Three qubits on a chain with YY coupling, and two modes with bond and transverse coupling

With Pauli matrices X, Y, Z and untruncated oscillators a and b, in units of a's quantum,
H = 0.25(Z₁ + Z₂ + Z₃) + 0.5(Y₁Y₂ + Y₂Y₃) + a†a + 0.5b†b + 0.3(Y₁Y₂ − Y₂Y₃)(a + a†) + 0.5X₂(b + b†).
Bound the ground energy E from below, by sums of squares and by constraints on the ground state's moments.

Bounds are rounded outwards (lower ones down, upper ones up). Gaps and percentages come from the printed numbers, unless stated otherwise.

H is real and commutes with Z₁Z₂Z₃(−1)^(b†b) and the relabelling (3 → 1, 1 → 3, a → −a). A Ritz state with up to 10 quanta gives E ≤ −1.39386273, which is S ≈ 0.192 below the uncoupled level at −1.202. Dropping the squares A†A with A = 0.3(Y₁Y₂ − Y₂Y₃) + a and 0.5A†A with A = X₂ + b leaves −0.68 + 0.25(Z₁ + Z₂ + Z₃) + 0.5(Y₁Y₂ + Y₂Y₃) + 0.18Y₁Y₃, so E ≥ −1.7784, a gap of 2.0 S.

Any other squares A†A may be dropped too, if what remains acts on the qubits alone. Letting A combine a, a†, b, b† and qubit operators of the same symmetry gives −1.4490, closing 86% of that gap. Further terms in A, the best pair first, with the runners-up in brackets:
Z₁Z₂Z₃b and Z₁Z₂Z₃b†: −1.4305, 90% closed (in their place, the pair with Z₂b would reach about −1.4332 and that with Y₁Y₃b −1.4409).
Y₁Y₃b and Y₁Y₃b†: −1.4258, 92% closed (in their place, the pair with X₁Z₂X₃b would reach about −1.4258 and that with Z₁Z₃a −1.4300).
(i(Y₁Z₂b − Z₂Y₃b)) and (i(Y₁Z₂b† − Z₂Y₃b†)): −1.4021, 98% closed (in their place, the pair with (X₁Z₂Z₃b − Z₁Z₂X₃b) would reach about −1.4087 and that with (X₁Z₃b − Z₁X₃b) −1.4205).
X₁X₃b and X₁X₃b†: −1.3994, 99% closed (in their place, the pair with (Y₁Y₂b + Y₂Y₃b) would reach about −1.3997 and that with (X₁X₂Z₃b + Z₁X₂X₃b) −1.4002).
Z₁Z₃b and Z₁Z₃b†: −1.3977, 99% closed (in their place, the pair with X₁X₃a would reach about −1.3980 and that with (Z₁b + Z₃b) −1.3982).

Pruned and rounded, such a certificate is H = R + Σ Qᵢⱼvᵢ†vⱼ, with Q positive semidefinite and given by its lower triangle:
v = (i(X₁Y₂ − Y₂X₃), Y₁Y₂ − Y₂Y₃, a, a†),
Q = [0.046; 0.061, 0.134; 0.033, 0.261, 0.975; 0.033, 0.039, 0, 0.025].
v = (X₂, iY₂, i(Y₁Z₂ + Z₂Y₃), i(Z₁Y₂ + Y₂Z₃), X₁X₂X₃, Y₁X₂Y₃, b, b†, Y₁Y₃b, Y₁Y₃b†),
Q = [0.543; −0.073, 0.038; 0.19, −0.028, 0.083; 0.03, 0.004, 0.016, 0.008; 0.033, 0.004, 0.032, 0.014, 0.036; 0.047, −0.003, 0.046, 0.017, 0.045, 0.066; 0.391, −0.028, 0.092, 0.01, −0.03, −0.046, 0.426; 0.103, −0.028, 0.057, 0.01, 0.03, 0.045, 0.006, 0.053; −0.035, −0.001, −0.016, −0.006, −0.013, −0.01, −0.013, −0.011, 0.014; 0.036, −0.001, 0.019, 0.006, 0.013, 0.016, 0.011, 0.013, −0.006, 0.007].
Expanding reproduces H's terms with oscillators, for example:
X₂b: 0.391 + 0.103 − 0.01 + 0.016 = 0.5
Y₁Y₂a: 0.261 + 0.039 = 0.3
a†a: 0.975 + 0.025 = 1
b†b: 0.426 + 0.053 + 0.014 + 0.007 = 0.5
iY₂b: 0.028 − 0.028 = 0
iX₁Y₂a: −0.033 + 0.033 = 0
iY₁Z₂b: −0.092 + 0.057 + 0.016 + 0.019 = 0
iZ₁Y₂b: −0.01 + 0.01 = 0
X₁X₂X₃b: −0.03 + 0.03 = 0
X₁Y₂Y₃b: 0.006 − 0.006 = 0
What remains is R = −1.31 + 0.12(Z₁ + Z₃) + 0.104Z₂ − 0.032(X₁X₂ + X₂X₃) + 0.028(Y₁Y₂ + Y₂Y₃) + 0.06(Z₁Z₂ + Z₂Z₃) + 0.026X₁X₃ − 0.018Y₁Y₃ + 0.074Z₁Z₃ + 0.008X₁Z₂X₃ − 0.006Y₁Z₂Y₃, whose lowest eigenvalue gives E ≥ −1.497. This short version closes 73% of the first gap.

Allowing every A that is linear in the oscillators is the same as minimizing ⟨H⟩ over moments of degree 2 with all ⟨A†A⟩ ≥ 0, and gives −1.393875. An eigenstate also has ⟨[H, O]⟩ = 0, which that optimum violates. Of the most violated cases, these four gain most, with shares from unrounded bounds:
[H, X₁Z₂Z₃b] = −0.5iX₁Y₂Z₃ − 0.5X₁Z₂Z₃b + 0.5iY₁Z₂Z₃b − i(X₁Y₂Z₃b² + X₁Y₂Z₃b†b) has the mean −0.0010. Imposed alone, it closes 6.9% of what is left.
[H, X₁Z₂b] = −0.5iX₁Y₂ − 0.5X₁Z₂b + 0.5iY₁Z₂b + iX₁X₂Y₃b − i(X₁Y₂b² + X₁Y₂b†b) − 0.6i(X₁X₂Y₃ab + X₁X₂Y₃a†b) has the mean 9.3e-4. Imposed alone, it closes 6.7% of what is left.
[H, Y₁Y₃b²] = −Y₁X₂Y₃b − 0.5i(X₁Y₃b² + Y₁X₃b²) − Y₁Y₃b² has the mean −0.0016. Imposed alone, it closes 3.8% of what is left.
[H, iY₁Z₂Z₃b] = 0.5Y₁Y₂Z₃ − X₂Z₃b + 0.5X₁Z₂Z₃b − 0.5iY₁Z₂Z₃b − 0.6(X₂Z₃ab + X₂Z₃a†b) + Y₁Y₂Z₃b² + Y₁Y₂Z₃b†b has the mean 9.3e-4. Imposed alone, it closes 2.2% of what is left.
A ground state has ⟨O†[H, O]⟩ ≥ 0 as well, since O cannot lower its energy. The cases that limit the fourth moments are
O = a²: ⟨0.6(Y₁Y₂a†²a − Y₂Y₃a†²a) + 2a†²a²⟩ ≤ 0.
O = ab: ⟨0.5X₂a†b†a + 0.3(Y₁Y₂a†b†b − Y₂Y₃a†b†b) + 1.5a†b†ab⟩ ≤ 0.
O = b²: ⟨X₂b†²b + b†²b²⟩ ≤ 0.

In the table O runs over the products whose commutator fits the degree, and ⟨Oᵢ†[H, Oⱼ]⟩ is a positive matrix. A row keeps the bound from a subset of its constraints if that came out higher.
constraints | moments | lower bound | gap/S | time
degree 2: squares | 137 | −1.393875 | 6.4e-5 | 50 ms
and [H, O] | 137 | −1.3938657 | 1.5e-5 | 40 ms
and O†[H, O] | 137 | −1.3938655 | 1.4e-5 | 0.2 s
degree 4: squares alone | 595 | −1.393875 | 6.4e-5 | 1 s
and O†[H, O] for O = a², ab, b² | 595 | −1.39386352 | 4.1e-6 | 1 s
and [H, O] | 595 | −1.39386286 | 6.8e-7 | 2 s
and O†[H, O] | 595 | −1.39386286* | 6.8e-7 | 20 s
*Proved, but the solver was too inaccurate to tell whether these constraints give more.
Squares of degree 4 alone gain nothing, as their quartic terms cannot cancel. The solver's residuals are bounded with the ground state's ‖aᵏψ‖ ≤ 0.6ᵏ and ‖bᵏψ‖ ≤ 1, which follow from taking those powers for O. Maximizing ⟨H⟩ under the last row's constraints gives E ≤ −1.3927 with no trial state.

With ⟨H⟩ held below the Ritz bound, the sixth row encloses these moments of the equal mixture of ground states:
moment | first row's optimum (uncertified) | proved
⟨Z₁⟩ | −0.775 | [−0.7750, −0.7749]
⟨Z₂⟩ | −0.382 | [−0.3826, −0.3825]
⟨Y₁Y₂⟩ | −0.557 | [−0.5569, −0.5568]
⟨X₂b⟩ | −0.439 | [−0.4386, −0.4385]
⟨Y₁Y₂a⟩ | −0.063 | [−0.0631, −0.0630]
⟨a²⟩ | 0.038 | [0.0378, 0.0379]
⟨a†a⟩ | 0.016 | [0.0154, 0.0155]
⟨b†b⟩ | 0.290 | [0.2894, 0.2895]